A particle in a polyiamond of 19 triangles

·· ·· ·· ▲A ▼B ▲C ▼D ▲E
▲F ·· ▲G ▼H ▲I ▼J ▲K ▼L
▼M ▲N ▼O ·· ▼P ▲Q ▼R ··
·· ·· ·· ·· ·· ▼S ·· ··

These equilateral triangles of side 1 are joined along their common edges. Bound the lowest eigenvalue λ₁ of the continuum −∇² with hard walls. How fast do the bounds converge?

Bounds are rounded outwards (lower ones down, upper ones up), and the tabulated levels μ are rounded down. Gaps and errors come from the printed numbers.

The area is 19√3/4, so Faber–Krahn gives λ₁ ≥ 2.208. Along the three lattice directions, chord lengths ℓ are at most (3, 3, 3) in A, B, C, H, I, J and K; (3, 3, 2) in D, E, L, P, Q and R; (3, 2, 2) in N. Each chord costs at least π²/ℓ², |∇ψ|² is 2/3 of the three squared derivatives' sum, and no triangle, listed or not, has a smaller Σ1/ℓ² than the first, so λ₁ ≥ (2π²/3)(1/9 + 1/9 + 1/9) ≥ 2.193.

Crouzeix–Raviart functions are linear on each triangle and match only at edge midpoints. Their lowest level μ obeys μu = 16u − 4s, where s sums u over the other edges of an edge's two triangles. By Collatz–Wielandt, the largest s/u for any positive u on the 21 inner edges bounds μ from below:

edge | u | s | s/u ≤
AB | 30 | 46 + 51 = 97 | 3.234
AH | 46 | 30 + 43 + 77 = 150 | 3.261
BC | 51 | 30 + 49 + 87 = 166 | 3.255
CD | 49 | 51 + 87 + 22 = 160 | 3.266
CJ | 87 | 51 + 49 + 97 + 88 = 285 | 3.276
DE | 22 | 49 + 22 = 71 | 3.228
EL | 22 | 22 + 50 = 72 | 3.273
FM | 1 | 3 | 3.000
GH | 43 | 46 + 15 + 77 = 138 | 3.210
GO | 15 | 43 + 6 = 49 | 3.267
HI | 77 | 46 + 43 + 97 + 65 = 251 | 3.260
IJ | 97 | 87 + 77 + 65 + 88 = 317 | 3.269
IP | 65 | 77 + 97 + 38 = 212 | 3.262
JK | 88 | 87 + 97 + 50 + 53 = 287 | 3.262
KL | 50 | 22 + 88 + 53 = 163 | 3.260
KR | 53 | 88 + 50 + 35 = 173 | 3.265
MN | 3 | 1 + 6 = 7 | 2.334
NO | 6 | 15 + 3 = 18 | 3.000
PQ | 38 | 65 + 35 + 23 = 123 | 3.237
QR | 35 | 53 + 38 + 23 = 114 | 3.258
QS | 23 | 38 + 35 = 73 | 3.174

So μ ≥ 16 − 4×95/29 = 84/29, from CJ. Liu's bound 1/λ₁ ≤ 1/μ + (0.1893h)² allows for what such functions miss on triangles of side h. With h = 1 it gives λ₁ ≥ 2.624. From above, take a continuous piecewise linear ψ with these values on the lattice with h = 1/2, where dots lie on the wall:

                 ·   ·   ·   ·   ·
               ·   8  11  11   7   ·
     ·       ·   9  17  19  16   7   ·
   ·   ·   ·   5  13  20  19  11   ·
 ·   0   ·   1   ·  12  16  11   ·
   ·   0   0   ·   ·   8   8   ·
     ·   ·   ·       ·   3   ·
                       ·   ·
                         ·

With Σψ² = 3126 and Σψψ′ = 7538 over neighbouring pairs, λ₁ ≤ 32(9378 − 7538)/(9378 + 7538) ≤ 3.481. On finer meshes, the same two methods give:

h | edges | μ | lower | upper | gap/upper | time
1/2 | 99 | 3.14439 | 3.0582 | 3.4728 | 12% | 10 ms
1/4 | 426 | 3.21175 | 3.1888 | 3.3175 | 3.9% | 20 ms
1/8 | 1764 | 3.23587 | 3.23001 | 3.27232 | 1.3% | 50 ms
1/16 | 7176 | 3.244798 | 3.24332 | 3.25823 | 0.46% | 0.4 s (also bounding λ₂ to λ₅)

Given λ₂ ≥ 7.61 from the last mesh, Lehmann–Goerisch with 1493 quartic functions narrows this to 3.250631 ≤ λ₁ ≤ 3.250678.

Against λ₁ ≈ 3.25065, halving h divides the lower bound's error by 3.11, 3.00 and 2.82 in turn, and the upper bound's by 3.32, 3.08 and 2.86. The widest corners are 300°, where ψ grows as r^(3/5), so the factor should tend to 2^(6/5) = 2.30 rather than 4.